30 strictly correlated electrons in a super-Gaussian dot with an exponential core

In the continuous plane, 30 electrons have a density ρ that is the sum of a part ∝ exp(−2r), holding 2, and a part ∝ exp(−r³/8), holding 28. Pairs at distance d repel with w = 1/d − 1/√(d² + 16). V is the least mean repulsion of any plan, a joint distribution of the 30 positions with density ρ.

Bounds on V are rounded outwards (lower ones down, upper ones up), and percentages come from the printed numbers.

A first bound uses only ∫r²ρ ≈ 2·1.5 + 28·2.64 ≈ 76.9. As Σ_{i<j} d² = 30Σ|r_i|² − |Σr_i|², the mean d² of the 435 pairs is at most (2/29)·76.9 ≈ 5.30, and since w is falling and convex in d², V is at least 435 times w at that d²: V ≥ 94.

Upper bounds. The mean number N(r) within r is 1, 2, … at r = 0.310, 0.448, 0.557, 0.652, 0.737, 0.816, 0.890, 0.961, 1.03, 1.09, 1.16, 1.22, 1.28, 1.35, 1.41, 1.47, 1.53, 1.60, 1.66, 1.73, 1.80, 1.88, 1.96, 2.04, 2.14, 2.24, 2.37, 2.53, 2.77. Cut ρ into 3000 thin annuli of equal weight, deal them into 100 equally likely configurations, optimize each one's angles and rotate it at random. Placing electrons at N(r) = t, 1 + t, 2 + t, … for 0 < t < 1 gives V ≤ 174.43, the zigzag t, 2 − t, 2 + t, 4 − t, 4 + t, … gives 174.37, and annealing the deal gives 174.02 (41 s).

Lower bounds. Suppose w ≥ g = u(r) + u(r′) + Σ_{l≤L} K_l(r, r′) cos lθ at all radii and mutual angles θ, where each kernel K_l is positive semidefinite. Summed over all pairs and self-pairs, its term is a sum of squared multipole moments, which average at least those of ρ (zero for l > 0). So V ≥ 29∫ρu + ½∬ρρK₀ − ½Σ∫ρK_l(r, r). A semidefinite program finds g in 22 radial splines, and interval arithmetic checks it everywhere, lowering it slightly where needed. Gaps to the best plan are relative to its repulsion:
L | unknowns | V ≥ | gap | time | g at r = r′ = 1.4
0 | 253 | 84.49 | 51% | 5 s | 0.152
1 | 506 | 129.77 | 25% | 10 s | 0.281 + 0.219 cos θ
2 | 759 | 151.09 | 13% | 15 s | 0.368 + 0.346 cos θ + 0.130 cos 2θ
3 | 1012 | 161.75 | 7.1% | 15 s | 0.429 + 0.433 cos θ + 0.201 cos 2θ + 0.077 cos 3θ
4 | 1265 | 167.33 | 3.8% | 17 s | 0.475 + 0.508 cos θ + 0.265 cos 2θ + 0.130 cos 3θ + 0.051 cos 4θ
6 | 1771 | 172.07 | 1.1% | 32 s | 0.536 + 0.609 cos θ + 0.352 cos 2θ + 0.203 cos 3θ + 0.112 cos 4θ + 0.056 cos 5θ + 0.021 cos 6θ
8 | 2277 | 173.41 | 0.35% | 47 s | 0.569 + 0.666 cos θ + 0.401 cos 2θ + 0.247 cos 3θ + 0.149 cos 4θ + 0.086 cos 5θ + 0.046 cos 6θ + 0.021 cos 7θ + 0.007 cos 8θ
12 | 3289 | 173.63 | 0.22% | 93 s | 0.585 + 0.695 cos θ + 0.426 cos 2θ + 0.269 cos 3θ + 0.169 cos 4θ + 0.103 cos 5θ + 0.060 cos 6θ + 0.033 cos 7θ + 0.016 cos 8θ + 0.007 cos 9θ + 0.002 cos 10θ
Terms of g under 0.0005 in size are left out.

So 173.63 ≤ V ≤ 174.02. What follows is uncertified.

The bound's derivative approximates the Kantorovich potential v = δV/δρ; a trap −v would balance the repulsion. The last three columns are averages over the best plan, for an electron at r and for the count within r:
r | N(r) | ρ | v − v(3.2) | outward force | distance to nearest neighbour | count's variance
0.13 | 0.19 | 3.4 | 15.3 | 1.2 | 0.57 | 0.2
0.24 | 0.61 | 3.3 | 15.1 | 2.3 | 0.57 | 0.2
0.63 | 3.76 | 2.8 | 13.8 | 4.5 | 0.60 | 0.3
0.89 | 6.99 | 2.5 | 12.4 | 5.6 | 0.62 | 0.5
1.1 | 10.08 | 2.2 | 11.2 | 6.4 | 0.65 | 0.7
1.3 | 13.25 | 2.0 | 9.84 | 6.9 | 0.67 | 0.6
1.5 | 16.46 | 1.7 | 8.45 | 7.1 | 0.70 | 0.8
1.7 | 19.53 | 1.4 | 7.05 | 7.0 | 0.76 | 0.9
2 | 23.52 | 0.93 | 5.04 | 6.3 | 0.85 | 0.3
2.3 | 26.48 | 0.55 | 3.32 | 5.1 | 0.96 | 0.6
2.9 | 29.34 | 0.12 | 0.853 | 3.2 | 1.3 | 0.4
3.2 | 29.77 | 0.043 | 0 | 2.5 | 1.5 | 0.2

How closely the rounded series for g follow w at r = r′ = 1.4 (rounded and not yet lowered, they can slightly exceed it):
θ | w | L = 1 | L = 2 | L = 4 | L = 12
15° | 2.487 | 0.493 | 0.815 | 1.313 | 1.903
30° | 1.134 | 0.471 | 0.733 | 1.022 | 1.131
45° | 0.692 | 0.436 | 0.613 | 0.691 | 0.689
60° | 0.478 | 0.391 | 0.476 | 0.441 | 0.478
75° | 0.357 | 0.338 | 0.345 | 0.311 | 0.357
90° | 0.281 | 0.281 | 0.238 | 0.261 | 0.282
105° | 0.232 | 0.224 | 0.166 | 0.231 | 0.232
120° | 0.199 | 0.172 | 0.130 | 0.193 | 0.199
150° | 0.163 | 0.091 | 0.133 | 0.142 | 0.162
180° | 0.152 | 0.062 | 0.152 | 0.153 | 0.151

Each program's dual is a relaxed pair distribution. In any plan 30 + 2⟨Σ_{i<j} cos lθ⟩ is a mean square, but these distributions need to keep it nonnegative only for l ≤ L:
l | L = 1 | L = 2 | L = 4 | L = 12 | plan
1 | 0.2 | 0.1 | 0.3 | 0.1 | 0.1
2 | −829 | 1.2 | 0.5 | 1.0 | 1.0
3 | 114 | −811 | 2.5 | 2.9 | 2.1
4 | 869 | 137 | 4 | 1.0 | 1.6
5 | −107 | 91 | −726 | 4 | 6
6 | −778 | 820 | 167 | 17 | 15